Casimir bounds for Ni₁₀Cu₂ as a 12-site fragment of the face-centred cubic lattice

Sites 1, 2, 3, 5, 6, 7, 8, 10, 11, 12 are Ni²⁺ (s = 1); sites 4, 9 are Cu²⁺ (s = 1/2). H = Σ J Sᵢ·Sⱼ over 17 bonds (model values, cm⁻¹):
J = 60 on 3–9, 4–5, 4–8, 4–10, 5–9, 8–9
J = 12 on 1–2, 1–7, 2–7, 2–8, 3–5, 5–11, 6–11, 6–12, 8–10, 11–12
J = −10 on 4–9
Bound E₀, the lowest of its 236,196 energies, by splitting H into solvable pieces.

Bounds are rounded outwards (lower ones down, upper ones up). Gaps, the slack and its shares come from the printed numbers.

If H is a sum of pieces, E₀ is at least the sum of their lowest eigenvalues. S(A) sums the spins on the sites A, so S(A)² = Σ s(s+1) + 2Σ Sᵢ·Sⱼ. Two such spins of sizes a and b, coupled to c (written a ⊗ b → c), have S(A)·S(B) = [c(c+1) − a(a+1) − b(b+1)]/2. Images are under the 8 symmetries generated by (6 12) and (1 6)(2 11)(3 10)(4 9)(5 8)(7 12).

Minimizing each bond, E₀ ≥ −10×12×1×(1 + 1) − 6×60×(1/2)×(1 + 1) − 10×(1/2)×(1/2) = −602.5. That would need S₂·S(1,7,8) = −3×2 = −6, below its minimum −4.

A star is a site with some of its neighbours. A linear program shares the couplings among stars:
  6 S₅·S(3,4,9,11) ≥ −6×1×(3 + 1) = −24; likewise S₈·S(2,4,9,10)
  6 S₂·S(1,7,8) ≥ −6×1×(3 + 1) = −24; likewise S₁₁·S(5,6,12)
  54 S₄·S(5,8,10) ≥ −54×(1/2)×(3 + 1) = −108; likewise S₉·S(3,5,8)
  6 S₁·S(2,7) ≥ −6×1×(2 + 1) = −18; likewise S₆·S(11,12), S₇·S(1,2) and S₁₂·S(6,11)
  6 S₃·S(5,9) ≥ −6×1×(3/2 + 1) = −15; likewise S₁₀·S(4,8)
  −10 S₄·S₉ ≥ −10×(1/2)×(1/2) = −2.5
Pairs in several pieces get their full J: 2×6 = 12 on 1–2, 1–7, 2–8, 3–5; 54 + 6 = 60 on 3–9, 4–5, 4–8 (and pairs equivalent by symmetry). So E₀ ≥ −2×24 − 2×24 − 2×108 − 4×18 − 2×15 − 2.5 = −416.5. No weights do better: ⟨Sᵢ·Sⱼ⟩ = −1.5 on 1–2, 1–7, 2–7, 6–11, 6–12, 11–12; −1 on 2–8, 5–11; −1.75 on 3–5, 8–10; −0.75 on 3–9, 4–8, 4–10, 5–9; −0.5 on 4–5, 8–9; 0.25 on 4–9 obeys all such inequalities at this energy. But it makes S(1,2,7)² = 6 + 2×(−3×1.5) = −3, below its minimum 0.

Adding triangles:
  48 S₄·S(5,8,10) ≥ −48×(1/2)×(3 + 1) = −96; likewise S₉·S(3,5,8)
  6 S(1,2,7)² ≥ 0; likewise S(6,11,12)²
  6 S(3,5,9)² ≥ 6×(1/2)×(3/2) = 4.5; likewise S(4,8,10)²
  12 S₅·S(4,11) ≥ −12×1×(3/2 + 1) = −30; likewise S₈·S(2,9)
  −10 S₄·S₉ ≥ −10×(1/2)×(1/2) = −2.5
Pairs in several pieces get their full J: 48 + 12 = 60 on 3–9, 4–5, 4–8 (and pairs equivalent by symmetry). Subtract the squares' s(s+1) terms, 12×0.75 + 60×2 = 129. So E₀ ≥ −2×96 + 2×4.5 − 2×30 − 2.5 − 129 = −374.5. Bicliques such as S(3,4)·S(5,9) gain nothing.

S(A)², S(B)² and S(A)·S(B) commute, so mixed pieces are solvable too, bonded or not:
  56 S₄·S(5,8,10) + 4 S(5,8,10)² is least at 1/2 ⊗ 3 → 5/2: 56×(−2) + 4×12 = −64 [2 images]
  −8 S₅·S(4,8,10) + 2 S(4,8,10)² is least at 1 ⊗ 3/2 → 5/2: −8×1.5 + 2×3.75 = −4.5 [2 images]
  6 S(1,2,7)² ≥ 0; likewise S(6,11,12)²
  12 S₅·S(4,11) ≥ −12×1×(3/2 + 1) = −30; likewise S₈·S(2,9)
  −10 S₄·S₉ ≥ −10×(1/2)×(1/2) = −2.5
Pairs in several pieces get their full J: 8 + 4 = 12 on 3–5; 8 − 8 = 0 on 3–8; 56 + 4 = 60 on 3–9, 4–8; 56 + 12 − 8 = 60 on 4–5; 2×8 − 2×8 = 0 on 5–8 (and pairs equivalent by symmetry). Subtract the squares' s(s+1) terms, 4×0.75 + 68×2 = 139. So E₀ ≥ −2×64 − 2×4.5 − 2×30 − 2.5 − 139 = −338.5.

Any state's mean energy bounds E₀ from above. A collinear state with 3, 5, 6, 7, 8, 10 down frustrates 1–2, 3–5, 8–10, 11–12 and gives −6×30 − 6×12 − 2.5 + 4×12 = −206.5. In a coupled state Sᵢ acts as gᵢS(A) (projection theorem), with g = 1 at first. Joining A to B adds the energy K times the product S(A)·S(B), where K = Σ J gᵢgⱼ over the bonds between them:
  Align S(2,9) to 3/2: g = 1/3 for s = 1/2 and 2/3 for s = 1.
  Align S(5,8,10) to 3: g = 1/3, inner bonds 12×1 = 12.
  S₄ with S(5,8,10), 1/2 ⊗ 3 → 5/2: product (8.75 − 0.75 − 12)/2 = −2, K = 3×60×(1/3) = 60, energy −120; g scales by (0.75 − 2)/8.75 = −1/7 and 8/7.
  S₁ with S₇, 1 ⊗ 1 → 0: product (0 − 2 − 2)/2 = −2, K = 12, energy −24.
  S₆ with S₁₂, 1 ⊗ 1 → 1: product (2 − 2 − 2)/2 = −1, K = 12, energy −12; g scales by 1/2 and 1/2.
  S₃ with S(4,5,8,10), 1 ⊗ 5/2 → 7/2: product (15.75 − 2 − 8.75)/2 = 2.5, K = 12×(8/21) = 32/7, energy 80/7; g scales by (2 + 2.5)/15.75 = 2/7 and 5/7.
  S(2,9) with S(3,4,5,8,10), 3/2 ⊗ 7/2 → 2: product (6 − 3.75 − 15.75)/2 = −6.75, K = 12×(40/147)×(2/3) + 60×(2/7)×(1/3) − 10×(−5/49)×(1/3) + 2×60×(40/147)×(1/3) = 2810/147, energy −12645/98; g scales by (3.75 − 6.75)/6 = −1/2 and 3/2.
  S(2,3,4,5,8,9,10) with S(6,12), 2 ⊗ 1 → 3: product (12 − 6 − 2)/2 = 2, K = 0, energy 0; g scales by (6 + 2)/12 = 2/3 and 1/3.
  S(2…6,8,9,10,12) with S₁₁, 3 ⊗ 1 → 2: product (6 − 12 − 2)/2 = −4, K = 12×(40/147) + 2×12×(1/6) = 356/49, energy −1424/49.
So E₀ ≤ 12 − 120 − 24 − 12 + 80/7 − 12645/98 − 1424/49 = −28485/98, with S = 2 carried by S(2…6,8…12).

method | certified E₀ | relative gap to −306.53
17 bonds | ≥ −602.50 | 96.6%
+ 58 stars | ≥ −416.50 | 36%
+ 6 triangles | ≥ −374.50 | 22%
+ 3 bicliques | ≥ −374.50 | 22%
9 pieces as above | ≥ −338.50 | 10%
best mixed pieces found on pairs, ≤ 6 connected sites, stars or bicliques (0.2 s) | ≥ −329.51 | 7.5%
SDP, ⟨O†O⟩ ≥ 0 for O linear in the spins (26 moments, <0.1 s) | ≥ −520.41 | 70%
SDP, O quadratic (607 moments, 0.6 s) | ≥ −310.36 | 1.2%
collinear | ≤ −206.50 | 33%
coupled | ≤ −290.66 | 5.2%
matrix-product state (48 multiplets kept, S = 3, 2 s) | ≤ −306.53 | 0

Uncertified ⟨Sᵢ·Sⱼ⟩, averaged over images, in the matrix-product state (coupled state in brackets): −0.825 (−0.333) on 1–2, −1.000 (−1.500) on 1–7, −1.157 (−1.156) on 2–8, 0.886 (0.976) on 3–5, −0.663 (−0.655) on 3–9, −0.657 (−0.639) on 4–5, −0.633 (−0.639) on 4–8, 0.212 (0.230) on 4–9. The last split's slack, −306.53 + 338.5 = 31.97, divides among its pieces by how far their means in that state (from unrounded correlations) exceed their minima:
piece | mean | minimum | share with images
12 S₅·S(4,11) | −21.76 | −30 | 52%
6 S(1,2,7)² | 4.2 | 0 | 26%
−8 S₅·S(4,8,10) + 2 S(4,8,10)² | −1.7 | −4.5 | 18%
56 S₄·S(5,8,10) + 4 S(5,8,10)² | −63.45 | −64 | 3%
−10 S₄·S₉ | −2.12 | −2.5 | 1%